Weighted clusters for the spin-1/2 XXZ model in a field on a six-coordinated tetragonal net, J = (1, 1), Δ = 3, h = 6

Spins 1/2 sit on an infinite six-coordinated tetragonal net. Its 3D cell has two sites (A1, A2), and A1(0,0,1) is A1 shifted by (0,0,1) cells. Each cell's six bonds form two symmetry classes:
class 1, J₁ = 1: A1–A1(0,0,1), A2–A2(0,0,1) (making chains)
class 2, J₂ = 1: A1–A2, A1–A2(−1,0,−1), A1–A2(0,1,−1), A1–A2(−1,1,1) (making separate nets)
H = Σ J (SˣᵢSˣⱼ + SʸᵢSʸⱼ + Δ SᶻᵢSᶻⱼ) − h Σ Sᶻᵢ counts each bond once, with Δ = 3, h = 6 and ħ = 1. Bound the ground-state energy per site, e.

Bounds are rounded outwards (lower ones down, upper ones up), and a tiny safety margin can shift even round values. Gaps and percentages come from the printed numbers.

Let t₁, t₂ be the means of ⟨SˣSˣ + SʸSʸ⟩ over each class, z₁, z₂ those of ⟨SᶻSᶻ⟩ over each class and m that of ⟨Sᶻ⟩ over the sites. Then e = t₁ + 2t₂ + 3z₁ + 6z₂ − 6m. Let each bond take the field |J| from each end. One bond splits by its total Sᶻ, with levels −1.25, −0.25, −0.25, 1.75. Term by term, e ≥ −3 × 1.25 = −3.7500.

Any state bounds e from above. These repeat a unit along the given cell vectors, perhaps with commuting or disjoint gates on top, so that interval arithmetic can evaluate them on the infinite lattice.
optimized unit | repeated by | e ≤
ten unentangled spins | (1,1,−2) (1,0,1) (0,1,2) | −1.95 + 10⁻⁶
ten spins with 30 commuting gates exp(−iθSᶻSᶻ), one a bond, in local axes | (1,1,−2) (1,0,1) (0,1,2) | −2.0196
one 16-site and one 4-site cluster | (1,1,0) (1,−1,2) (1,−1,−3) | −1.9904
one 16-site and one 4-site cluster joined by five 4-site gates | (1,1,0) (1,−1,2) (1,−1,−3) | −2.0063

For Anderson's cluster bound, spread one cell's total couplings, 2 for t₁, 4 for t₂, 6 for z₁, 12 for z₂ and −12 for m, over the matching terms in a cluster, to make an operator W. Averaged over its symmetry copies, ⟨W⟩ = 2e in the ground state, so e ≥ λ/2 for its lowest eigenvalue λ. The weights can be tuned, and other terms added with weights that cancel over equivalent places, since neither changes that average. These are six of 47 clusters tried with tuned weights, each the best trade-off of bound and simplicity in its size range, except III, picked as a weaker contrast:
I, A1 with four of its six neighbours: A1, A1(0,0,−1), A1(0,0,1), A2(−1,0,−1), A2(0,1,−1)
II, A1 with its six neighbours: A1, A1(0,0,1), A1(0,0,−1), A2, A2(−1,0,−1), A2(0,1,−1), A2(−1,1,1)
III, a class-1 bond with six of its ten neighbours: A1, A1(0,0,1), A1(0,0,−1), A1(0,0,2), A2(0,0,1), A2(−1,0,−1), A2(0,1,−1), A2(−1,1,2)
IV, A1 with its six neighbours and two further sites: A1, A1(0,0,−1), A1(0,0,1), A2(−1,0,−1), A2(0,1,−1), A2, A2(−1,1,1), A2(0,0,−1), A2(−1,1,0)
V, a class-1 bond with its ten neighbours: A1, A1(0,0,1), A1(0,0,−1), A1(0,0,2), A2, A2(−1,0,0), A2(0,1,0), A2(−1,1,1), A2(0,0,1), A2(−1,0,−1), A2(0,1,−1), A2(−1,1,2)
VI, a class-2 hexagon with six of its 24 neighbours and two further sites: A1, A2, A1(1,0,1), A2(1,1,0), A1(1,1,0), A2(0,1,−1), A1(1,0,0), A2(0,1,0), A1(1,0,−1), A2(0,1,1), A1(0,0,1), A2(0,0,−1), A1(1,1,1), A2(1,1,−1)

The table has certified lower bounds on e, with the number of free weights in brackets. The gap is from a row's best bound to the best trial state's energy, relative to that energy's magnitude, 2.0196.
cluster | sites | bonds by class | equal weights | tuned weights | added pair terms | added three-site terms | gap | seconds
I | 5 | 2+2 | −4.2386 | −2.5213 (5) | none free | −2.5213 (6) | 25% | 0.1
II | 7 | 2+4 | −4.4904 | −2.4135 (2) | none free | none free | 20% | 0.6
III | 8 | 3+4 | −3.5613 | −2.4345 (4) | none free | −2.4308 (5) | 20% | 0.8
IV | 9 | 4+6 | −3.3816 | −2.3686 (13) | −2.3447 (23) | −2.3054 (82) | 14% | 5
V | 12 | 7+8 | −3.3137 | −2.3379 (9) | −2.3360 (15) | −2.3024 (61) | 14% | 15
VI | 14 | 8+12 | −2.9211 | −2.2313 (14) | −2.2105 (38) | not run | 9.5% | 12
On VI, tuned weights close 77% of the gap from −2.9211 and added pair terms 2.3%. The 7 sites of II beat the 8 of III by 0.0173.

Number the sites of V from 1 to 12. Each row's terms share its weight evenly.
for | terms | equal weight | mean in a ground state of that W | tuned weight
t₁ | 1–2 | 2/7 | −0.010 | 0.56
t₁ | 1–3, 2–4 | 4/7 | −0.049 | 0.83
t₁ | 5–9, 6–10, 7–11, 8–12 | 8/7 | −0.003 | 0.61
t₂ | 1–5, 1–8, 2–6, 2–7 | 2 | −0.118 | 2
t₂ | 1–10, 1–11, 2–9, 2–12 | 2 | −0.118 | 2
z₁ | 1–2 | 6/7 | 0.190 | 5.07
z₁ | 1–3, 2–4 | 12/7 | −0.220 | 0.09
z₁ | 5–9, 6–10, 7–11, 8–12 | 24/7 | 0.235 | 0.84
z₂ | 1–5, 1–8, 2–6, 2–7 | 6 | −0.226 | 6
z₂ | 1–10, 1–11, 2–9, 2–12 | 6 | −0.226 | 6
m | 1, 2 | −2 | −0.437 | −5.88
m | 3, 4 | −2 | 0.497 | −0.04
m | 5, 6, 7, 8 | −4 | 0.485 | −3.04
m | 9, 10, 11, 12 | −4 | 0.485 | −3.04
Equal weights let m be −0.437 on site 1 but 0.497 on the equivalent site 3. Tuning gives these two terms the weights −2.9 and −0.020, and both means become 0.015 in a mixture of the tuned W's lowest states. For total Sᶻ = −2, −1, 0, 1, 2, W's lowest levels are −3.1980, −4.6200, −4.6758, −4.6738, −4.6447, and no other sector goes below the least of them. With these rounded weights, interval Cholesky factorization proves W ≥ −4.6758, so e ≥ −2.3379.

That optimum still tells apart operators that the lattice makes equivalent. Added terms equalize the set below, the best of up to four tried, using one of the six further free weights.
added terms | mean beforehand | weight
Sᶻ₁Sᶻ₉, Sᶻ₁Sᶻ₁₂, Sᶻ₂Sᶻ₁₀, Sᶻ₂Sᶻ₁₁ | 0.225 | −0.715
Sᶻ₃Sᶻ₅, Sᶻ₃Sᶻ₈, Sᶻ₄Sᶻ₆, Sᶻ₄Sᶻ₇ | 0.237 | 0.715
The 14 earlier weights are now 0.684, 0.725, 0.591, 1.89, 2.11, 4.185, 1.418, 0.397, 6.818, 5.182, −5.763, −0.325, −3.025, −2.887. With this rounding, W ≥ −4.6726, so e ≥ −2.3363, a gain of 0.0016. The table's −2.3360 comes from a separate certificate, with all 15 free weights tuned to seven decimals.

The best lower bound is the table's entry for VI with added pair terms, whose certificate isn't printed. So −2.2105 ≤ e ≤ −2.0196, which is 0.0696 to 0.2605 below the unentangled state's −1.95. Diagonalizing 12 sites with periods (1,1,1) (1,−1,−2) (0,0,3) gives an uncertified −1.8238, which the upper bound rules out for the infinite lattice.
uncertified mean | optimum of cluster VI | best trial state | difference × coefficient in e
t₁ | −0.0899 | −0.0485 | 0.0414
t₂ | −0.1266 | −0.0409 | 0.1714
z₁ | −0.1414 | −0.1427 | −0.0039
z₂ | −0.1506 | −0.1436 | 0.0420
m | 0.0899 | 0.1000 | −0.0606
The last column adds up to 0.1903, which differs from cluster VI's gap of 0.1909 owing to rounding.

Retuning cluster V, without added terms, at other values of h gives these bounds, beside some of its uncertified means:
h | e ≥ | m
0 | −2.3028 | 0.00
2 | −2.3057 | 0.003
4 | −2.3167 | 0.01
8 | −2.4177 | 0.14
10 | −2.9652 | 0.34
14 | −4.7501 | 0.50
Used as a trial state at another h, the original ground state has energy e + (−m)(h − 6), which can't be below that row's bound. Since e ≤ −2.0196, h = 8 gives m ≤ (−2.4177 + 2.0196)/(−2) ≤ 0.200 and h = 0 gives m ≥ (−2.3028 + 2.0196)/6 ≥ −0.048.